Klein–Gordon levels of a pion bound to a uniformly charged Kr nucleus, from both sides

In the continuum in three dimensions (ħ = c = 1, unit mass), (E − V)²ψ = (1 − ∇²)ψ with V = −0.263(3 − r²/13.69)/7.4 for r < 3.7 and −0.263/r beyond. This models a fixed nucleus with Z = 36, with rounded parameters and no other forces, and mc² is taken as 139.6 MeV. Bound the lowest positive E for ℓ = 0, ℓ = 1 and ℓ = 2. Errors are relative to the binding energy 1 − E.

Bounds are rounded outwards (lower ones down, upper ones up). Errors come from the printed numbers.

In each sector, and for any φ(r), completing a square gives 1 − ∇² ≥ M = 1 + φ′ + (2ℓ + 2)φ/r − φ². A solution needs (E − V)² ≥ M somewhere, and V ≤ 0, so E ≥ inf L with L = V + √M. From above, a trial energy E < 1 is at or above the level once ⟨(E − V)²⟩ ≥ 1 + ⟨p²⟩ in some state, so any reduced radial function u gives E ≤ ⟨V⟩ + √(1 + ⟨p²⟩ − ⟨V²⟩ + ⟨V⟩²). From a simple start, and with coefficients from convex optimization, each step adds the term that does best and can be rounded and proved in interval arithmetic, with near ties going to the shorter formula. A few of the others, picked by rank, are compared with it, using unrounded and uncertified optima. The tables give L at a few radii, the lower bound's error, and the time to round and prove it. Errors are measured from the middle of a validated node count's interval.

Take ℓ = 0. As V ≥ −0.263/r, N = ½ + √(0.25 − 0.069169) ≈ 0.925242 gives E ≥ N/√(N² + 0.069169) ≥ 0.9618 (40%).
1. With φ = 0.26, M = 0.52/r + 0.9324 and L ≥ 0.9647, tightest at r ≈ 3.6.
2. Adding r e^(−r) removes 82% of the error. That gain would be 88% as large with e^(−0.5r) and 20% with r/(0.2 + r). With φ = 0.209 − 0.34r e^(−r), M = 0.418/r + 0.956319 − 1.02e^(−r) + 0.48212r e^(−r) − 0.1156r²e^(−2r) and L ≥ 0.9713, tightest at r ≈ 3.5 and 6.2.
3. Adding r e^(−0.05r) removes 51% of the error. That gain would be 99.8% as large with r/(400 + r²) and 65% with 1/(10 + r). With φ = 0.191 − 0.312r e^(−r) + 0.0051r e^(−0.05r), M = 0.382/r + 0.963519 + 0.0153e^(−0.05r) − 0.0022032r e^(−0.05r) − 0.00002601r²e^(−0.1r) − 0.936e^(−r) + 0.431184r e^(−r) + 0.0031824r²e^(−1.05r) − 0.097344r²e^(−2r) and L ≥ 0.97202, tightest at r ≈ 3.4, 7.7 and 18.
A node count gives 0.9727124 < E < 0.9727125.
step | L(1) | L(3.4) | L(6.4) | L(11) | L(20) | error | time
1 | 1.1011 | 0.9652 | 0.9657 | 0.9659 | 0.9658 | 29% | 30 ms
2 | 0.9734 | 0.9715 | 0.9714 | 0.9733 | 0.9754 | 5.2% | 90 ms
3 | 0.97309 | 0.97206 | 0.97216 | 0.97214 | 0.97206 | 2.5% | 0.2 s
u = r e^(−0.19r) has ⟨p²⟩ = 0.0361, ⟨V⟩ ≈ −0.044252 and ⟨V²⟩ ≈ 0.002541, so the root is about 1.017604 and E ≤ 0.97336 (2.4%). u = r e^(−0.225√(r² + 9)) has ⟨p²⟩ ≈ 0.0387746, ⟨V⟩ ≈ −0.0462072 and ⟨V²⟩ ≈ 0.0026776, so the root is about 1.0189368 and E ≤ 0.972730 (0.064%). The Schrödinger level, near 0.973153 with its rest mass, is too high by about 1.6%.

Take ℓ = 1. As V ≥ −0.263/r, N = ½ + √(2.25 − 0.069169) ≈ 1.97676 gives E ≥ N/√(N² + 0.069169) ≥ 0.991265 (0.41%).
1. With φ = 0.135, M = 0.54/r + 0.981775 and L ≥ 0.99084, tightest at r ≈ 3.7 and ∞.
2. Adding r/(1 + r²) removes 92% of the error. That gain would be 99% as large with 1/(1 + r). With φ = 0.13187 + 0.024r/(1 + r²), M = 0.52748/r + 0.9826103031 + 0.12/(1 + r²) − 0.00632976r/(1 + r²) − 0.048576r²/(1 + r²)² and L ≥ 0.991263, tightest at r ≈ 20.
A node count gives 0.991300460 < E < 0.991300461.
step | L(5) | L(10) | L(18) | L(27) | L(40) | error | time
1 | 0.99132 | 0.99143 | 0.99126 | 0.99115 | 0.99106 | 5.3% | 20 ms
2 | 0.991291 | 0.991267 | 0.991264 | 0.991264 | 0.991265 | 0.43% | 0.1 s
u = r² e^(−0.13r) has ⟨p²⟩ = 0.0169, ⟨V⟩ ≈ −0.01706474 and ⟨V²⟩ ≈ 0.00038231, so the root is about 1.00836942 and E ≤ 0.9913047 (0.049%). u = r² e^(−0.134√(r² + 4)) has ⟨p²⟩ ≈ 0.01757003878, ⟨V⟩ ≈ −0.01739976486 and ⟨V²⟩ ≈ 0.00039466978, so the root is about 1.00870120493 and E ≤ 0.99130145 (0.011%).

Take ℓ = 2. As V ≥ −0.263/r, N = ½ + √(6.25 − 0.069169) ≈ 2.9861277 gives E ≥ N/√(N² + 0.069169) ≥ 0.996143910 (0.00076%).
1. With φ = 0.0905, M = 0.543/r + 0.99180975 and L ≥ 0.99589, tightest at r = ∞.
2. Adding r/(4 + r²) removes 99.6% of the error. That gain would be 99.6% as large with 1/(2 + r). With φ = 0.08769 + 0.0165r/(4 + r²), M = 0.52614/r + 0.9923104639 + 0.1155/(4 + r²) − 0.00289377r/(4 + r²) − 0.03327225r²/(4 + r²)² and L ≥ 0.9961428, tightest at r ≈ 37.
3. Adding r/(25 + r²) removes 92% of the error. That gain would be 97% as large with r e^(−0.5r). With φ = 0.0877349 + 0.019r/(4 + r²) − 0.00512r/(25 + r²), φ′ + 6φ/r = 0.5264094/r + 0.019(28 + 5r²)/(4 + r²)² − 0.0256(35 + r²)/(25 + r²)² and L ≥ 0.996143851, tightest at r ≈ 29 and ∞.
A node count gives 0.9961439392 < E < 0.9961439393.
step | L(10) | L(25) | L(38) | L(55) | L(80) | error | time
1 | 0.99650 | 0.99622 | 0.99612 | 0.99606 | 0.99601 | 6.6% | 20 ms
2 | 0.9961721 | 0.9961439 | 0.9961428 | 0.9961434 | 0.9961443 | 0.030% | 0.1 s
3 | 0.99614763 | 0.996143858 | 0.996143858 | 0.996143867 | 0.996143869 | 0.0023% | 0.2 s
u = r³ e^(−0.088r) has ⟨p²⟩ = 0.007744, ⟨V⟩ ≈ −0.0077146415 and ⟨V²⟩ ≈ 0.0000714141, so the root is about 1.0038586064 and E ≤ 0.996143965 (0.00067%). u = r^2.99 e^(−0.0878r) has ⟨p²⟩ ≈ 0.00776050769, ⟨V⟩ ≈ −0.00772285004 and ⟨V²⟩ ≈ 0.00007161390, so the root is about 1.00386679206 and E ≤ 0.9961439421 (0.000074%).

Without the node counts, the best bounds above put the steps from one of these levels to the next between 2.58 and 2.70 MeV, and between 0.6760 and 0.6812 MeV.